A ground-state bootstrap for a spin-½ chain with XZX, XZ, ZX and Z terms

Each site n ∈ ℤ has a spin ½, with Pauli matrices Xₙ, Yₙ, Zₙ, and

H = Σₙ [XₙZₙ₊₁Xₙ₊₂ + XₙZₙ₊₁ + ZₙXₙ₊₁ − 0.25 Zₙ].

Without a trial state, bound ⟨ZₙZₙ₊₂⟩ and the energy per site, e, in every translation-invariant ground state.

Bounds are rounded outwards (lower ones down, upper ones up). Widths and percentages come from the printed bounds.

A ground state is stationary and no local operator A can lower its energy, so ⟨[H, A]⟩ = 0 and ⟨A†[H, A]⟩ ≥ 0. Here

[H, Xₙ] = 2i(−0.25Yₙ + Xₙ₋₁Yₙ + YₙXₙ₊₁ + Xₙ₋₁YₙXₙ₊₁),
[H, Yₙ] = 2i(0.25Xₙ − Xₙ₋₁Xₙ + Zₙ₋₁Zₙ − XₙXₙ₊₁ + ZₙZₙ₊₁ + Xₙ₋₂Zₙ₋₁Zₙ − Xₙ₋₁XₙXₙ₊₁ + ZₙZₙ₊₁Xₙ₊₂),
[H, Zₙ] = 2i(−Zₙ₋₁Yₙ − YₙZₙ₊₁ − Xₙ₋₂Zₙ₋₁Yₙ − YₙZₙ₊₁Xₙ₊₂).

A semidefinite program over locally translation-invariant density matrices on four spins gives only ⟨ZₙZₙ₊₂⟩ ≥ −1. Each line adds one equation, or the real part of one inequality, rescaled and with its strings translated to the origin. It was picked for its gain and brevity, from up to 12 violated ones tried at that step. Its value at the previous optimum and the program's new bound follow.
- A = 2X₁ − X₁X₂ − 2iY₁X₂: ⟨4X₁ + 15Z₁ − 12X₁Z₂ − 38Z₁X₂ − 2Z₁Z₂ − 8X₁X₃ − 20X₁Z₂X₃ + 8Z₁Z₂X₃⟩ ≥ 18 (was 0.00), and still ⟨ZₙZₙ₊₂⟩ ≥ −1.
- A = X₁Y₂X₃: ⟨4X₁ + 8X₁X₂ − X₁X₂X₃ + X₁Y₂Y₃ + Y₁Y₂X₃ − 8X₁Y₂Y₃X₄⟩ = 0 (was −7.15), and now ⟨ZₙZₙ₊₂⟩ ≥ −0.933.
- A = X₁Z₂ − Y₁Y₂ + Z₁X₂: ⟨X₁ − Z₁ + 4X₁Z₂ + 4Z₁X₂ − 4X₁X₃ − 4Z₁Z₃ + 4X₁Z₂X₃ − 2X₁Z₂Z₄ − 2Z₁Z₃X₄⟩ ≤ 0 (was 4.42), and now ⟨ZₙZₙ₊₂⟩ ≥ −0.817.
- A = 2X₂ − X₁X₂ − iX₁Y₂: ⟨2X₁ + 12Z₁ − 20X₁Z₂ − 6Z₁X₂ − Z₁Z₂ − 4X₁X₃ − 8X₁Z₂X₃ + 4X₁Z₂Z₃⟩ ≥ 9 (was 5.54), and now ⟨ZₙZₙ₊₂⟩ ≥ −0.753.

Starting afresh from ⟨ZₙZₙ₊₂⟩ ≤ 1:
- A = 3Z₁ + iY₁Z₂: ⟨24X₁ − Z₁ + 48X₁Z₂ + 40Z₁X₂ + 24Z₁Z₃ + 84X₁Z₂X₃ + 24X₁Z₂Z₄⟩ ≤ −24 (was 24.00), and still ⟨ZₙZₙ₊₂⟩ ≤ 1.
- A = X₁Y₂X₃: ⟨4X₁ + 8X₁X₂ − X₁X₂X₃ + X₁Y₂Y₃ + Y₁Y₂X₃ − 8X₁Y₂Y₃X₄⟩ = 0 (was −4.65), and now ⟨ZₙZₙ₊₂⟩ ≤ 0.997.
- A = X₁Z₂ + Y₁Y₂ + Z₁X₂: ⟨X₁ + Z₁ − 4X₁Z₂ − 4Z₁X₂ − 4X₁X₃ − 4Z₁Z₃ − 4X₁Z₂X₃ − 2X₁Z₂Z₄ − 2Z₁Z₃X₄⟩ ≥ 0 (was −5.00), and now ⟨ZₙZₙ₊₂⟩ ≤ 0.996.
- A = Z₁ + iY₁Z₂: ⟨8X₁ − Z₁ + 16X₁Z₂ + 8Z₁X₂ + 8Z₁Z₃ + 20X₁Z₂X₃ + 8X₁Z₂Z₄⟩ ≤ −8 (was −3.85), and now ⟨ZₙZₙ₊₂⟩ ≤ 0.937.

Starting afresh from e ≤ 1.806:
- A = 2Y₁ + iX₁X₂: ⟨6X₁ − 3Z₁ + 20X₁Z₂ + 8Y₁Y₂ + 20Z₁X₂ + 8X₁X₃ + 28X₁Z₂X₃ + 8Y₁Y₂X₃⟩ ≤ −8 (was 54.69), and now e ≤ 0.171.
- A = X₁ − X₁X₂ − iY₁X₂: ⟨10X₁ + 13Z₁ − 8X₁Z₂ − 26Z₁X₂ − 2Z₁Z₂ − 12X₁Z₂X₃ + 8Z₁Z₂X₃⟩ ≥ 10 (was −11.16), and now e ≤ 0.052.
- A = Z₁ − X₂ + 2iY₁Z₂: ⟨16X₁ − 5Z₁ + 56X₁Z₂ − 8Y₁Y₂ + 8Z₁X₂ + 16Z₁Z₃ + 60X₁Z₂X₃ − 8Y₁Y₂X₃ − 16Z₁X₂X₃ + 16X₁Z₂Z₄⟩ ≤ −16 (was 34.84), and now e ≤ −0.147.

The state may be averaged over complex conjugation and over the Pauli strings that commute with H, which settles many equations. With the remaining ones that fit the window (for single strings A within it), and the inequalities of all A on k adjacent spins, the bounds are as follows. Widths are those of e, relative to the estimate |e| ≈ 1.80033 from the trial state below.

spins | k | equations | ⟨ZₙZₙ₊₂⟩ | e | width / |e| | time
3 | 1 | 1 | −1 to 1 | −1.935 to 0.001 | 108% | 0.08 s
4 | 2 | 6 | −0.382 to 0.782 | −1.806 to −0.727 | 60% | 0.1 s
5 | 3 | 28 | 0.191 to 0.372 | −1.8042 to −1.678 | 7.0% | 2 s
6 | 3 | 120 | 0.282 to 0.354 | −1.801 to −1.774 | 1.5% | 28 s

A matrix-product state of bond dimension 16 has ⟨ZₙZₙ₊₂⟩ = 0.3117 and proves e ≤ −1.80033. On five spins:

conditions | ⟨ZₙZₙ₊₂⟩
equations only | −1 to 0.801
equations, k = 1 | −0.992 to 0.799
equations, k = 2 | −0.228 to 0.679
equations, k = 3 | 0.191 to 0.372
e ≤ −1.80033 only | 0.165 to 0.337
equations, k = 3, e ≤ −1.80033 | 0.203 to 0.327

On five spins positivity alone gives e ≥ −1.8042, and commutators add nothing to these digits. Without a trial state, the best bounds are 0.282 ≤ ⟨ZₙZₙ₊₂⟩ ≤ 0.354 and −1.801 ≤ e ≤ −1.774. They come from the first table's row for six spins. The programs' certificates are not printed.